A lower bound worked in full for trans-diphosphene (HPPH) with P1–H1 at 2.9 Å, (4e, 4o)

The model geometry is planar C2h, with these bond lengths in Å: P1–P2 2.03; P1–H1, P2–H2 1.44. Angle: H1–P1–P2 94°. Dihedral: H1–P1–P2–H2 180°. From there P1–H1 is set to 2.9 Å, the pieces moving rigidly. H is the Coulomb Hamiltonian of 4 electrons in the 4 natural orbitals of a ¹A′ CASSCF/cc-pVDZ solution, with 14 inner orbitals (12 a′, 2 a″) kept full.

Orbitals (Cs labels; main atomic weights):
1 (a″): π(P1–P2); P2 3p 50%, P1 3p 49%
2 (a′): σ(P1–H1); H1 1s 50%, P1 3p 46%
3 (a′): σ*(P1–H1); H1 1s 49%, P1 3p 48%
4 (a″): π*(P1–P2); P1 3p 50%, P2 3p 50%

With E_pq = Σ_σ a†_pσ a_qσ, and leaving out the constant energy of the nuclei and inner orbitals, H = Σ h_pq E_pq + ½ Σ (pq|rs)(E_pq E_rs − δ_qr E_ps). The integrals below, rounded to whole millihartrees (mEh), define this finite model, whose lower bounds say nothing about the continuum. Those not related to them by permutation symmetry are zero.
h₁₁ = −1147, h₂₂ = −1102, h₃₃ = −1039, h₄₄ = −977, h₁₄ = −80, h₂₃ = 65
(11|11) = 342, (22|22) = 353, (33|33) = 366, (44|44) = 338, (11|22) = 225, (11|33) = 235, (11|44) = 332, (22|33) = 356, (22|44) = 225, (33|44) = 235
(12|12) = 6, (13|13) = 7, (14|14) = 99, (23|23) = 162, (24|24) = 6, (34|34) = 7
(11|23) = −71, (12|13) = −6, (12|24) = 5, (12|34) = −5, (13|24) = −5, (13|34) = 6, (14|22) = 41, (14|23) = −27, (14|33) = 47, (14|44) = 2, (22|23) = 61, (23|33) = 54, (23|44) = −72, (24|34) = −6

Enclose its lowest singlet energy E by a trial state and a certificate short enough to check.

Energy bounds are rounded outwards (lower ones down, upper ones up), and floors on eigenvalues and the certificate's constant are rounded down. Gaps come from the printed energies.

The determinant Φ with occupations |2200⟩ has E₀ = 2h₁₁ + 2h₂₂ + (11|11) + (22|22) + 4(11|22) − 2(12|12) = −2915. These orthogonal functions have its spin:
E₃₂²Φ/2, with coupling to Φ (23|23) = 162, lies −2h₂₂ + 2h₃₃ − (22|22) + (33|33) − 4(11|22) + 4(11|33) + 2(12|12) − 2(13|13) = 177 above it
E₄₁²Φ/2, with coupling to Φ (14|14) = 99, lies −2h₁₁ + 2h₄₄ − (11|11) + (44|44) − 4(11|22) + 4(22|44) + 2(12|12) − 2(24|24) = 336 above it
E₃₁²E₄₂²Φ/4, with coupling to Φ 0
On Φ and these, H − E₀ has the lower triangle [0; 162, 177; 99, 0, 336; 0, 99, 162, 513]. The coefficients 1, −0.59, −0.27, 0.16 give E ≤ −2915 − 178.0671/1.4466 ≤ −3038.09. Full CI, which is numerically exact, gives E ≤ −3039.964, so the correlation energy E₀ − E is 124.964 mEh.

On 4 electrons, H is a sum over pairs of K = (h + h′)/3 + v, where h and h′ act on the pair's two electrons and v is their repulsion. A singlet has on average 3 singlet and 3 triplet pairs. Each costs at least K's lowest eigenvalue for its spin (the D condition). The normalized pair 11 has 2×(−1147)/3 + 342 = −422.7, and 12 has (−1147 − 1102)/3 + 225 ± 6. Here are K's blocks, as rounded lower triangles, each with a floor on its eigenvalues that was proved by exact elimination.
Singlet 11, 14, 22, 23, 33, 44: [−422.7; −37.7, −277.0; 6.0, 7.1, −381.7; −8.5, −10.0, 116.9, −195.7; 7.0, 8.5, 162.0, 107.0, −326.7; 99.0, −34.9, 6.0, −8.5, 7.0, −313.3] ≥ −520.2
Singlet 12, 13, 24, 34: [−518.7; −55.3, −486.7; 19.3, −32.0, −462.0; −32.0, 26.3, −56.3, −430.0] ≥ −561.9
Triplet 12, 13, 24, 34: [−530.7; −43.3, −500.7; −9.3, 22.0, −474.0; 22.0, −14.3, −44.3, −444.0] ≥ −563.4
Triplet 14: −475.0
Triplet 23: at least −519.7
So E ≥ −3×561.9 − 3×563.4 = −3375.9, a gap of 269% of the correlation energy.

Holes give the Q condition. The full shell has the Fock elements F₁₁ = −1147 + 342 + 2×225 − 6 + 2×235 − 7 + 2×332 − 99 = 667, F₂₂ = −1102 + 353 + 2×225 − 6 + 2×356 − 162 + 2×225 − 6 = 689, F₃₃ = −1039 + 366 + 2×235 − 7 + 2×356 − 162 + 2×235 − 7 = 803, F₄₄ = −977 + 338 + 2×332 − 99 + 2×225 − 6 + 2×235 − 7 = 833, F₁₄ = 87 and F₂₃ = −94, and the energy tr(h + F) = −1273. Its 4 holes have −F for h and the same repulsion, and form 3 singlet and 3 triplet pairs.
Singlet 11, 14, 22, 23, 33, 44: [−102.7; −41.0, −69.0; 6.0, 7.1, −106.3; −8.5, −10.0, 130.6, 20.7; 7.0, 8.5, 162.0, 120.7, −169.3; 99.0, −38.2, 6.0, −8.5, 7.0, −217.3] ≥ −303.5
Singlet 12, 13, 24, 34: [−221.0; −45.7, −248.0; 17.0, −32.0, −276.3; −32.0, 24.0, −46.7, −303.3] ≥ −340.9
Triplet 12, 13, 24, 34: [−233.0; −33.7, −262.0; −7.0, 22.0, −288.3; 22.0, −12.0, −34.7, −317.3] ≥ −343.0
Triplet 14: −267.0
Triplet 23: at least −303.4
So E ≥ −1273 − 3×340.9 − 3×343.0 = −3324.7, a gap of 228%.

Subtracting squares first does better. Let γ_pq = ⟨E_pq⟩ and Γ_pq,rs = Σ_στ ⟨a†_pσ a†_qτ a_sτ a_rσ⟩ = Γ_qp,sr = Γ_rs,pq in a real state, so that ⟨H⟩ = Σ h_pq γ_pq + ½ Σ (pr|qs) Γ_pq,rs. ‖B‖² is ⟨B†B⟩ summed over any spin components, and P†_pq = a†_p↑a†_q↓ + a†_q↑a†_p↓ (one term if p = q).
s₁ = ‖P†₂₂ + 0.74P†₂₃ + 0.54P†₃₃‖² = 2.3868 − 1.5476γ₂₂ − 0.8392γ₃₃ − 2.2792γ₂₃ + 0.5Γ₂₂,₂₂ + 0.5476Γ₂₃,₂₃ + 0.5476Γ₂₃,₃₂ + 0.1458Γ₃₃,₃₃ + 1.48Γ₂₂,₂₃ + 0.54Γ₂₂,₃₃ + 0.7992Γ₂₃,₃₃
s₂ = ‖E₁₄ + 0.3E₄₁ − 0.21E₃₂ − 0.2E₂₃‖² = 0.09γ₁₁ + 0.0441γ₂₂ + 0.04γ₃₃ + γ₄₄ + 1.09Γ₁₄,₄₁ + 0.0841Γ₂₃,₃₂ + 0.6Γ₁₁,₄₄ − 0.54Γ₁₂,₄₃ − 0.526Γ₁₃,₄₂ + 0.084Γ₂₂,₃₃
s₃ = ‖P†₁₁ − 0.55P†₁₄ + 0.25P†₄₄‖² = 1.6675 − 1.3025γ₁₁ − 0.365γ₄₄ + 1.375γ₁₄ + 0.5Γ₁₁,₁₁ + 0.3025Γ₁₄,₁₄ + 0.3025Γ₁₄,₄₁ + 0.03125Γ₄₄,₄₄ − 1.1Γ₁₁,₁₄ + 0.25Γ₁₁,₄₄ − 0.275Γ₁₄,₄₄
s₄ = ‖E₁₂ − 0.77E₁₃ + 0.39E₄₂‖² = 1.1521γ₂₂ + 0.5929γ₃₃ − 1.54γ₂₃ + Γ₁₂,₂₁ + 0.5929Γ₁₃,₃₁ + 0.1521Γ₂₄,₄₂ + 0.78Γ₁₂,₂₄ − 1.54Γ₁₂,₃₁ − 0.6006Γ₁₂,₃₄
s₅ = ‖P†₁₄ + 0.49P†₁₁ + 0.22P†₄₄‖² = 2.2885 − 1.2401γ₁₁ − 1.0484γ₄₄ − 1.42γ₁₄ + 0.12005Γ₁₁,₁₁ + Γ₁₄,₁₄ + Γ₁₄,₄₁ + 0.0242Γ₄₄,₄₄ + 0.98Γ₁₁,₁₄ + 0.1078Γ₁₁,₄₄ + 0.44Γ₁₄,₄₄
s₆ = ‖E₁₃ + 0.73E₁₂ + 0.1E₄₂‖² = 0.5429γ₂₂ + γ₃₃ + 1.46γ₂₃ + 0.5329Γ₁₂,₂₁ + Γ₁₃,₃₁ + 0.01Γ₂₄,₄₂ + 0.146Γ₁₂,₂₄ + 1.46Γ₁₂,₃₁ + 0.2Γ₁₂,₃₄

In ⟨H⟩ − 120.9s₁ − 87s₂ − 62.1s₃ − 7.3s₄ − 6.8s₅ − 2s₆, these coefficients change:
constant: −2.3868×120.9 − 1.6675×62.1 − 2.2885×6.8 ≥ −407.68
γ₁₁: −1147 − 0.09×87 + 1.3025×62.1 + 1.2401×6.8 ≈ −1065.51
γ₂₂: −1102 + 1.5476×120.9 − 0.0441×87 − 1.1521×7.3 − 0.5429×2 ≈ −928.23
γ₃₃: −1039 + 0.8392×120.9 − 0.04×87 − 0.5929×7.3 − 2 ≈ −947.35
γ₄₄: −977 − 87 + 0.365×62.1 + 1.0484×6.8 ≈ −1034.2
γ₁₄: −160 − 1.375×62.1 + 1.42×6.8 ≈ −235.73
γ₂₃: 130 + 2.2792×120.9 + 1.54×7.3 − 1.46×2 ≈ 413.88
Γ₁₁,₁₁: 171 − 0.5×62.1 − 0.12005×6.8 ≈ 139.13
Γ₁₂,₂₁: 6 − 7.3 − 0.5329×2 ≈ −2.37
Γ₁₃,₃₁: 7 − 0.5929×7.3 − 2 ≈ 0.67
Γ₁₄,₁₄: 332 − 0.3025×62.1 − 6.8 ≈ 306.41
Γ₁₄,₄₁: 99 − 1.09×87 − 0.3025×62.1 − 6.8 ≈ −21.42
Γ₂₂,₂₂: 176.5 − 0.5×120.9 = 116.05
Γ₂₃,₂₃: 356 − 0.5476×120.9 ≈ 289.8
Γ₂₃,₃₂: 162 − 0.5476×120.9 − 0.0841×87 ≈ 88.48
Γ₂₄,₄₂: 6 − 0.1521×7.3 − 0.01×2 ≈ 4.87
Γ₃₃,₃₃: 183 − 0.1458×120.9 ≈ 165.37
Γ₄₄,₄₄: 169 − 0.03125×62.1 − 0.0242×6.8 ≈ 166.89
Γ₁₁,₁₄: 1.1×62.1 − 0.98×6.8 ≈ 61.65
Γ₁₁,₄₄: 99 − 0.6×87 − 0.25×62.1 − 0.1078×6.8 ≈ 30.54
Γ₁₂,₂₄: 10 − 0.78×7.3 − 0.146×2 ≈ 4.01
Γ₁₂,₃₁: −12 + 1.54×7.3 − 1.46×2 ≈ −3.68
Γ₁₂,₃₄: −10 + 0.6006×7.3 − 0.2×2 ≈ −6.02
Γ₁₂,₄₃: −54 + 0.54×87 = −7.02
Γ₁₃,₄₂: −54 + 0.526×87 ≈ −8.24
Γ₁₄,₄₄: 4 + 0.275×62.1 − 0.44×6.8 ≈ 18.09
Γ₂₂,₂₃: 122 − 1.48×120.9 ≈ −56.93
Γ₂₂,₃₃: 162 − 0.54×120.9 − 0.084×87 ≈ 89.41
Γ₂₃,₃₃: 108 − 0.7992×120.9 ≈ 11.38
Sharing each, unrounded, among its equal moments gives new integrals, and a new K.
Singlet 11, 14, 22, 23, 33, 44: [−432.07; −11.97, −414.91; 6.00, 7.07, −386.72; −8.49, −10.00, 57.29, −246.92; 7.00, 8.49, 89.41, 105.60, −300.82; 30.54, −42.77, 6.00, −8.49, 7.00, −355.68] ≥ −443.81
Singlet 12, 13, 24, 34: [−441.95; −3.86, −435.28; 3.72, −9.12, −424.27; −6.52, 13.71, −9.02, −418.52] ≥ −443.83
Triplet 12, 13, 24, 34: [−437.21; −0.18, −436.63; 0.30, −0.88, −434.01; 0.50, −1.71, 2.98, −432.52] ≥ −437.28
Triplet 14: at least −372.08
Triplet 23: at least −423.88
So E ≥ −407.68 − 3×443.83 − 3×437.28 = −3051.01, a gap of 8.8%, and with the short trial state −3051.01 ≤ E ≤ −3038.09.

What each square buys, with the weights optimized afresh each time:
square | E ≥ with those up to it | E ≥ with all but it
s₁ | −3148.5 | −3306
s₂ | −3131.3 | −3113.6
s₃ | −3069.2 | −3129.8
s₄ | −3058.1 | −3060.6
s₅ | −3055.4 | −3055.9
s₆ | −3050.8 | −3055.4

A semidefinite program over all squares of aa, a†a† and a†a (DQG) certifies −3041.98 (a gap of 1.6%, in 0.05 s). Adding T1 and T2′, the sums of two squares of cubic operators whose three-electron terms cancel, gives −3039.980 (a gap of 0.013%, in 0.1 s).